Ground state of 13 particles with the Yukawa repulsion exp(−3r)/r in a 2D harmonic trap

13 identical classical particles move in 2 dimensions, each with the energy U = ρ²/2 at distance ρ from the centre. Each of the 78 pairs adds v = exp(−3r)/r, with r the straight-line distance. Enclose the lowest energy E₀ over all configurations.

Bounds, including the cost of any other n, are rounded outwards (lower ones down, upper ones up). Gaps come from the printed bounds, and shares of the gap are rounded so that they add up.

The tangent in r² at r = 1.19 gives v ≥ 0.077724 − 0.038179r² (rounded outwards). As Σ_pairs r² ≤ 13 Σρ², each particle is left with U − 0.496327ρ² ≥ 0, and E₀ ≥ 6.06. A regular 13-gon at ρ = 1.11 has the distances 0.531, 1.032, 1.472, 1.827, 2.076, 2.204. Unrounded, they give v = 0.382, 0.0439, 0.00820, 0.00228, 0.000951, 0.000610, with U = 0.6161, so E₀ ≤ 13.71.

The best of 600 numerical descents (one mirror line), with its particles grouped by ρ, and with distances and energies from the unrounded positions:
particles | ρ | azimuths φ (°) | nearest r | ΣU | Σv within
4 | 0.48 to 0.49 | 40 129 220 311 | 0.68 | 0.46273 | 0.88045
9 | 1.1 to 1.23 | 0 40 81 120 161 200 241 280 320 | 0.74 to 0.79 | 6.08762 | 1.10895
Pairs between rows add 1.76750. The total, verified and rounded up, gives E₀ ≤ 10.3073.

Let K(x, x′) = Σ_m K_m(ρ, ρ′) cos m(φ − φ′). If each K_m is a positive semidefinite form in a few functions of ρ, then Σ_ij K, with i = j included, is a sum of squares. Subtracting it and sharing the one-body terms among the pairs gives E₀ ≥ 78 min [v − 2K(x, x′) + W(x) + W(x′)] with W = [U − K(x, x)]/12. With functions adapted to the trial configuration above, a semidefinite program picks K at sampled positions, and the minimum is then bounded rigorously on small cells, and far out by the growth of U. Its dual, the relaxed optimum, is a pair distribution that no configuration need have. The table gives its (uncertified) particle count and mean ρ in zones cut midway between the rows above. Gaps are relative to 13a|v′(a)| = 6.04, with a = 0.745 the median nearest distance.
functions for m = 0, 1, … | relaxed optimum | lower bound | gap | seconds
3 1 1 1 | 10.28 at 0.63, 2.72 at 1.35 | 7.04 | 54% | 6.1
4 2 2 1 1 | 4.64 at 0.5, 8.36 at 1.08 | 9.10 | 20% | 6.0
5 3 3 2 2 2 1 1 | 4.45 at 0.52, 8.55 at 1.15 | 10.094 | 3.5% | 8.2
6 5 4 4 4 3 3 2 2 1 1 1 | 3.99 at 0.48, 9.01 at 1.16 | 10.2897 | 0.29% | 12
8 7 6 6 5 5 5 4 4 3 3 2 2 2 1 1 1 | 4.01 at 0.48, 8.99 at 1.16 | 10.2995 | 0.13% | 19

A harmonic costs nothing on a thin ring where its own sum vanishes. On the trial's largest row, the unrounded angles give Σ_ij cos m(φ − φ′) = 0.0008, 4×10⁻⁷, 9×10⁻⁵, 0.02, 0.04, 0.0002, 3×10⁻⁵, 0.05, 80.63, 0.08, 1×10⁻⁷, 0.003, 0.23, 0.32 for m = 1 to 14. Of the best kernel's gap of 0.0078 (with shares from unrounded values), 22% is the trial's Σ_ij K, led by m = 1 (8%), m = 4 (6%) and m = 5 (4%). Passing from sampled positions to whole cells loses 43%, and the rest is pairs above the minimum.

The number n of particles with ρ < 0.8125 is 4 in the trial and 4.01 in the best kernel's relaxed optimum. Once n is fixed, pairs with two, one or no particles there can have separate minima. For n = 4 a new kernel gives 6 × 0.1300898 + 36 × 0.1320959 + 36 × 0.1323436 ≥ 10.3003. One more kernel is made for n = 0 to 3 together and one for n = 5 to 13 together (50 s in all), and each n takes the best bound from any kernel, the earlier ones included:
n | E, at least
0 to 1 | 10.5411
2 | 10.4568
3 | 10.3664
4 | 10.3003
5 | 10.3418
6 | 10.3956
7 to 13 | 10.4485
Every ground state thus has n = 4, and any other n costs at least 0.034 more. In all, 10.3003 ≤ E₀ ≤ 10.3073, a gap of 0.12% against the tangent's 70%.